Three lower bounds compared for a Hulthén potential with exponential terms

(a) A particle in three dimensions has H = −∇² + V with V = −1/(e^r − 1) − 16e^(−r) − 2e^(−2r) (ħ²/2m = 1). E₀ is its lowest energy. Bound E₀ by a solvable potential, by a factorization and by Temple's inequality.
(b) As in (a), with V = −2/(e^r − 1) − 16e^(−r) − 2e^(−2r).

Bounds are rounded outwards (lower ones down, upper ones up). Gaps, percentages and ratios of misses come from the rounded numbers as printed.

(a) The ground state has no node, so work among s states. On u = rψ, with u(0) = 0, H acts as −u″ + Vu. Put z = 1 − e^(−r) ∈ (0, 1), so that z′ = 1 − z and V = −1/z − 17 + 20z − 2z².

The Hulthén potential V₀ = −4/z has levels eₙ = −(4 + (n + 1)²)²/(2n + 2)² while (n + 1)² < 4, and a continuum from −4. Since
  z(V − V₀ + 15/8) = 3 − 121z/8 + 20z² − 2z³ = (z − 1/2)²(45/16 − 2z) + (243/16)(z − 7/18)² ≥ 0
min–max gives E₀ ≥ −25/4 − 15/8 = −65/8.

For real W(r), integrating ‖u′ + Wu‖² by parts gives H = A†A + U, with A = d/dr + W and U = V + W′ − W² (it is enough to treat u that vanish near r = 0). As A†A ≥ 0, E₀ ≥ inf U, and a number lies under U if the difference can be written with no negative term. With W = a/z + b + kz, U = −(a² + a)/z² + (−2ab + a − 1)/z − 2ak − b² + k − 17 + (−2bk − k + 20)z − (k² + 2)z², and inf U is largest near a = −1.00, b = 1.45 and k = 2.17. For W = −1/z + 7/5 + 11z/5,
  W′ = 1/z² − 1/z + 11/5 − 11z/5 and W² = 1/z² − 14/(5z) − 61/25 + 154z/25 + 121z²/25
  U = 4/(5z) − 309/25 + 291z/25 − 171z²/25
  z(U + 55/8) = 4/5 − 1097z/200 + 291z²/25 − 171z³/25 = (z − 1/3)²(177/25 − 171z/25) + (1/75 − z/200) ≥ 0
so E₀ ≥ −55/8 = −6.875.

Let E₁ be the bottom of the rest of the spectrum in this sector. The Hulthén potential V₀ = −9/z has levels eₙ = −(9 + (n + 1)²)²/(2n + 2)² while (n + 1)² < 9, and a continuum from −9. Since
  z(V − V₀ − 37/5) = 8 − 122z/5 + 20z² − 2z³ = (z − 2/3)²(959/60 − 2z) + (27/20)(z − 22/27)² ≥ 0
min–max gives E₁ ≥ −169/16 + 37/5 = −253/80 > −10/3. If E₁ ≥ ρ, then (H − E₀)(H − ρ) ≥ 0, so a state of mean energy η < ρ and variance σ² gives Temple's bounds η − σ²/(ρ − η) ≤ E₀ ≤ η.

For u = (1 + 2z)φ with φ = z e^(−2r), (H + 7)u = (7 − 32z + 38z² − 4z³)φ. Averaging over the normalized φ², ⟨zⁿ⁺¹⟩/⟨zⁿ⟩ = (n + 3)/(n + 7), so ⟨z⟩ = 3/7, ⟨z²⟩ = 3/14, ⟨z³⟩ = 5/42, ⟨z⁴⟩ = 1/14, ⟨z⁵⟩ = 1/22 and ⟨z⁶⟩ = 1/33. Then
  ‖u‖² = ⟨1 + 4z + 4z²⟩ = 1 + 12/7 + 6/7 = 25/7
  (u, (H + 7)u) = ⟨7 − 18z − 26z² + 72z³ − 8z⁴⟩ = 7 − 54/7 − 39/7 + 60/7 − 4/7 = 12/7
  ‖(H + 7)u‖² = ⟨49 − 448z + 1556z² − 2488z³ + 1700z⁴ − 304z⁵ + 16z⁶⟩ = 49 − 192 + 2334/7 − 6220/21 + 850/7 − 152/11 + 16/33 = 7/3
so η = −7 + (12/7)/(25/7) = −163/25 and σ² = (7/3)/(25/7) − (12/25)² = 793/1875. Thus E₀ ≥ −163/25 − (793/1875)/(−10/3 + 163/25) = −1590/239 > −6.653.

So −6.653 ≤ E₀ ≤ −6.520, a gap of 2.0% of the binding energy. Numerically (uncertified) E₀ ≈ −6.5433. On the same scale the lower bounds −8.125, −6.875 and −6.653 miss it by 24%, 5.1% and 1.7%, and the upper by 0.36%. Here Temple's inequality comes 0.3317/0.1097 ≈ 3.0 times closer than the factorization.

(b) Put z = 1 − e^(−r) ∈ (0, 1), so that z′ = 1 − z and V = −2/z − 16 + 20z − 2z².

The Hulthén potential V₀ = −5/z has levels eₙ = −(5 + (n + 1)²)²/(2n + 2)² while (n + 1)² < 5, and a continuum from −5. Since
  z(V − V₀ + 7/8) = 3 − 121z/8 + 20z² − 2z³ = (z − 1/2)²(45/16 − 2z) + (243/16)(z − 7/18)² ≥ 0
min–max gives E₀ ≥ −9 − 7/8 = −79/8.

With W = a/z + b + kz, U = −(a² + a)/z² + (−2ab + a − 2)/z − 2ak − b² + k − 16 + (−2bk − k + 20)z − (k² + 2)z², and inf U is largest near a = −1.00, b = 1.84 and k = 2.06. For W = −1/z + 15/8 + 2z,
  W′ = 1/z² − 1/z + 2 − 2z and W² = 1/z² − 15/(4z) − 31/64 + 15z/2 + 4z²
  U = 3/(4z) − 865/64 + 21z/2 − 6z²
  z(U + 4889/576) = 3/4 − 181z/36 + 21z²/2 − 6z³ = (z − 1/3)²(13/2 − 6z) + (1/36)(1 − z) ≥ 0
so E₀ ≥ −4889/576 > −8.49.

The Hulthén potential V₀ = −9/z has levels eₙ = −(9 + (n + 1)²)²/(2n + 2)² while (n + 1)² < 9, and a continuum from −9. Since
  z(V − V₀ − 55/8) = 7 − 183z/8 + 20z² − 2z³ = (z − 1/2)²(43/16 − 2z) + (245/16)(z − 9/14)² ≥ 0
min–max gives E₁ ≥ −169/16 + 55/8 = −59/16 > −15/4.

For u = φ = z e^(−3r/2), (H + 89/4)u = (2/z + 20z − 2z²)φ. Averaging over the normalized φ², ⟨zⁿ⁺¹⟩/⟨zⁿ⟩ = (n + 3)/(n + 6), so ⟨1/z²⟩ = 10, ⟨1/z⟩ = 5/2, ⟨z⟩ = 1/2, ⟨z²⟩ = 2/7, ⟨z³⟩ = 5/28 and ⟨z⁴⟩ = 5/42. Then
  (u, (H + 89/4)u) = ⟨2/z + 20z − 2z²⟩ = 5 + 10 − 4/7 = 101/7
  ‖(H + 89/4)u‖² = ⟨4/z² + 80 − 8z + 400z² − 80z³ + 4z⁴⟩ = 40 + 80 − 4 + 800/7 − 100/7 + 10/21 = 4546/21
so η = −89/4 + 101/7 = −219/28 and σ² = 4546/21 − (101/7)² = 1219/147. Thus E₀ ≥ −219/28 − (1219/147)/(−15/4 + 219/28) = −6743/684 > −9.86.

So −8.49 ≤ E₀ ≤ −7.82, a gap of 8.2% of the binding energy. Numerically (uncertified) E₀ ≈ −8.132. On the same scale the lower bounds −9.88, −8.49 and −9.86 miss it by 21%, 4.4% and 21%, and the upper by 3.8%. Here the factorization comes 1.728/0.358 ≈ 4.8 times closer than Temple's inequality.